Bounds from concavity in the spinless t–V model on the chain at n = 1/3

Spinless fermions move on an infinite one-dimensional lattice. The bonds are j–(j+1). Each site has two bonds.

  H = Σ_bonds [−t T_ij + V n_i n_j],

with T_ij = c†_i c_j + h.c. and n_i = c†_i c_i. Here t = 1 and V = 4. There are n = 1/3 fermions per site, and e is the ground-state energy per site. What do energy bounds at other values of V prove about w = ⟨∂H/∂V⟩ per site, in any ground state at V = 4?

Bounds on e and w are rounded outwards (lower ones down, upper ones up). Gaps come from the printed numbers.

Here w = ⟨n_i n_j⟩, averaged over equivalent terms. The ground state at V = 4 is a trial state at any other V, so e(V) ≤ e(4) + (V − 4)w. A lower bound at a larger V therefore limits w from below, and one at a smaller V from above.

Lower bounds come from Anderson's argument. In a symmetry-averaged state equivalent terms have equal means, so one cell of H − μ Σ n_i has the same mean as any cluster operator h with the same total coefficient for each type of term. That mean is at least the lowest level of h over all particle numbers. The coefficients are optimized on the sites 0 1 2 3 4 5, and then on 0 1 2 3 4 5 6 7 8 9 10 11 12, in 1 s a point. Upper bounds are from matrix-product states of bond dimension up to 56. The gap between the two is given relative to the energy that the upper bound gains over uncorrelated sites, filled at random.

At V = 4, with sites numbered from 1 as listed, the coefficients on six sites, at μ = 0, round to
  h = −0.1(T_12 + T_56)/2 − 0.57(T_23 + T_45)/2 − 0.33 T_34 + 1.13(n_1 n_2 + n_5 n_6)/2 + 1.54(n_2 n_3 + n_4 n_5)/2 + 1.33 n_3 n_4 − 0.16(n_1 + n_6)/2 + 0.16(n_3 + n_4)/2.
With 0, 1, 2, … fermions the lowest levels are about 0.00, −0.44, −0.521, −0.516, 0.08, 1.42, 4.00. The proved minimum gives e ≥ −0.5206.

At V = 8, the coefficients on six sites, at μ = 0.17, round to
  h = −0.07(T_12 + T_56)/2 − 0.6(T_23 + T_45)/2 − 0.33 T_34 + 2.38(n_1 n_2 + n_5 n_6)/2 + 2.95(n_2 n_3 + n_4 n_5)/2 + 2.67 n_3 n_4 − 0.16(n_1 + n_6)/2 − 0.06(n_2 + n_5)/2 + 0.05(n_3 + n_4)/2.
The levels are about 0.00, −0.50, −0.559, −0.531, 0.74, 3.28, 7.83. The proved minimum gives e ≥ −0.5595 + 0.17 × 1/3 ≥ −0.5029. A separate certificate, not shown, has less rounded coefficients, and its own minimum over all particle numbers gives −0.5027.

The table's other lower bounds, including all those on 13 sites, come from separate certificates that are not shown. Unless stated otherwise, what follows uses the better lower bound in each row.
V | lower bound, 6 sites | lower bound, 13 sites | upper bound | uncorrelated sites | gap
0 | −0.5774 | −0.5561 | – | – | –
1 | −0.5547 | −0.5283 | – | – | –
2 | −0.5394 | −0.5096 | −0.5028 | 0.2222 | 0.94%
3 | −0.5286 | −0.4965 | – | – | –
4 | −0.5206 | −0.4870 | −0.4793 | 0.4444 | 0.83%
6 | −0.5097 | −0.4744 | – | – | –
8 | −0.5027 | −0.4665 | −0.4580 | 0.8889 | 0.63%
12 | −0.4943 | −0.4572 | – | – | –
16 | −0.4894 | −0.4520 | – | – | –

The chords from V = 4 are:
  to 0: w ≤ (−0.4793 + 0.5561)/4 ≤ 0.020
  to 1: w ≤ (−0.4793 + 0.5283)/3 ≤ 0.017
  to 2: w ≤ (−0.4793 + 0.5096)/2 ≤ 0.016
  to 3: w ≤ (−0.4793 + 0.4965) ≤ 0.018
  to 6: w ≥ (−0.4744 + 0.4793)/2 ≥ 0.002
  to 8: w ≥ (−0.4665 + 0.4793)/4 ≥ 0.003
  to 12: w ≥ (−0.4572 + 0.4793)/8 ≥ 0.002
  to 16: w ≥ (−0.4520 + 0.4793)/12 ≥ 0.002
So 0.003 ≤ w ≤ 0.016, from V = 8 and 2. The trial state has 0.008 (uncertified). With six sites the range is −0.001 to 0.025. The short chord to 6 is not the best, and over so small a step the gap 0.0077 amounts to 0.0039 in w.

At V = 2 the best chords go to 4 and 1: w ≥ (−0.4870 + 0.5028)/2 ≥ 0.007 and w ≤ (−0.5028 + 0.5283) ≤ 0.026, against 0.016 in the trial state.
At V = 8 the best chords go to 16 and 4: w ≥ (−0.4520 + 0.4580)/8 ≥ 0.000 and w ≤ (−0.4580 + 0.4870)/4 ≤ 0.008, against 0.003 in the trial state.
These two ranges overlap, so they do not prove that w changes at all. Concavity also fills in the table: e(5) is at least the average of −0.4870 and −0.4744, so at least −0.4807, and at most −0.4793 + 1 × (0.016) ≤ −0.4633.